Two bosons in a quartic double well, in one dimension

Two bosons (ħ = m = 1) move in the continuum on the whole line, in the potential v(x) = 0.05x⁴ − 0.3x². They have the softened dipolar repulsion w(r) = 2/(r² + 1)^(3/2). E is the lowest level, and E′ the second level.

Bounds, including those on v, orbital energies and Onsager's cost, are rounded outwards (lower ones down, upper ones up). Gaps come from the printed numbers.

Cutting the line at ±5 with Neumann conditions can only lower E, and v ≥ 23.750 outside. With one or two particles out there, their repulsion dropped and the rest bounded as below, the energy is at least −0.096 + 23.750 = 23.654 or 2 × 23.750 = 47.500. So a lower bound for |x| < 5 holds on the whole line, up to 23.654.

Inside the cuts, orbitals 1 to 4 have energies of at least −0.096, 0.159, 0.848, 1.606. Dropping w gives E ≥ −2 × 0.096 = −0.192.

Onsager: w is positive definite, so the two particles with countercharges 0.6 and 0.6 at −1.5 and 1.5 have energy ≥ 0, self-terms included. In place of their repulsion, v gains 0.6w(|x + 1.5|) + 0.6w(|x − 1.5|), at a cost of ½(2 + 0.6² + 0.6²)w(0) + 0.36w(3) ≤ 2.743. The new levels inside the cuts give E ≥ 2 × 0.668 − 2.743 = −1.407, worse than dropping w.

A preliminary trial state gives E ≤ 0.17. Bazley's inequality w ≥ P[P(w + c)⁻¹P]⁻¹P − c holds for any projection P and shift c > 0. If P keeps the orbital products with energy under the cutoff 0.17 + c, all others stay at or above 0.17, and a finite matrix gives the bound. For the orbitals (1,1) alone, ⟨w⟩ ≈ 0.704 would become 1/0.8658 − 0.7 ≈ 0.455 at c = 0.7. The cutoff 0.87 keeps (1,1), (1,2), (1,3) and (2,2), where 1/(w + 0.7) ≈ [[0.866, 0, −0.140, −0.266], [0, 0.672, 0, 0], [−0.140, 0, 0.806, 0.218], [−0.266, 0, 0.218, 0.938]]. From unrounded entries and orbital energies, H becomes [[0.388, 0, 0.133, 0.332], [0, 0.852, 0, 0], [0.133, 0, 1.390, −0.273], [0.332, 0, −0.273, 0.843]], which gives 0.162. The final trial state's main configurations in the first eight orbitals have these uncertified weights.
orbitals | energy | in that matrix's lowest state | in the final trial state
(1,1) | −2 × 0.096 = −0.192 | 0.7155 | 0.6891
(2,2) | 2 × 0.159 = 0.318 | 0.2440 | 0.2626
(1,3) | −0.096 + 0.848 = 0.752 | 0.0405 | 0.0456
(3,3) | 2 × 0.848 = 1.696 | left out | 0.0020
(2,4) | 0.159 + 1.606 = 1.765 | left out | 0.0006
all others | – | under 0.0005 | 0.0001

Rayleigh–Ritz with walls at ±5 gives upper bounds, and gaps are relative to w's effect, 0.360.
c | cutoff | Neumann states | lower | upper | gap | time
0.7 | 0.87 | 4 | 0.162 | 0.173 | 3.1% | 40 ms
3 | 3.17 | 11 | 0.16745 | 0.16820 | 0.21% | 30 ms
7 | 7.17 | 31 | 0.167564 | 0.167584 | 0.0056% | 30 ms
At the fixed cutoff 3.17, c = 0.15 gives 0.16347, c = 1.5 gives 0.16691, c = 3 gives 0.16745 and c = 3.3 gives only the omitted states' 3.17 − 3.3 = −0.13. Altogether 0.167564 ≤ E ≤ 0.167584.

The same method encloses the other states.
state | bound without w (inside the cuts) | main orbitals and weight | lower | upper | minus E
second level | 0.063 | (1,2), 76% | 0.833716 | 0.833730 | [0.666132, 0.666166]
third level | 0.318 | (2,2), 51% | 0.9928330 | 0.9928353 | [0.8252490, 0.8252713]

Other repulsions give:
w | E | E′ − E
0.2/(r² + 1)^(3/2) | [−0.12534, −0.12533] | [0.29093, 0.29095]
0.5/(r² + 1)^(3/2) | [−0.04486, −0.04484] | [0.35383, 0.35386]
1/(r² + 1)^(3/2) | [0.05162, 0.05163] | [0.46901, 0.46903]
3/(r² + 1)^(3/2) | [0.24184, 0.24185] | [0.78632, 0.78634]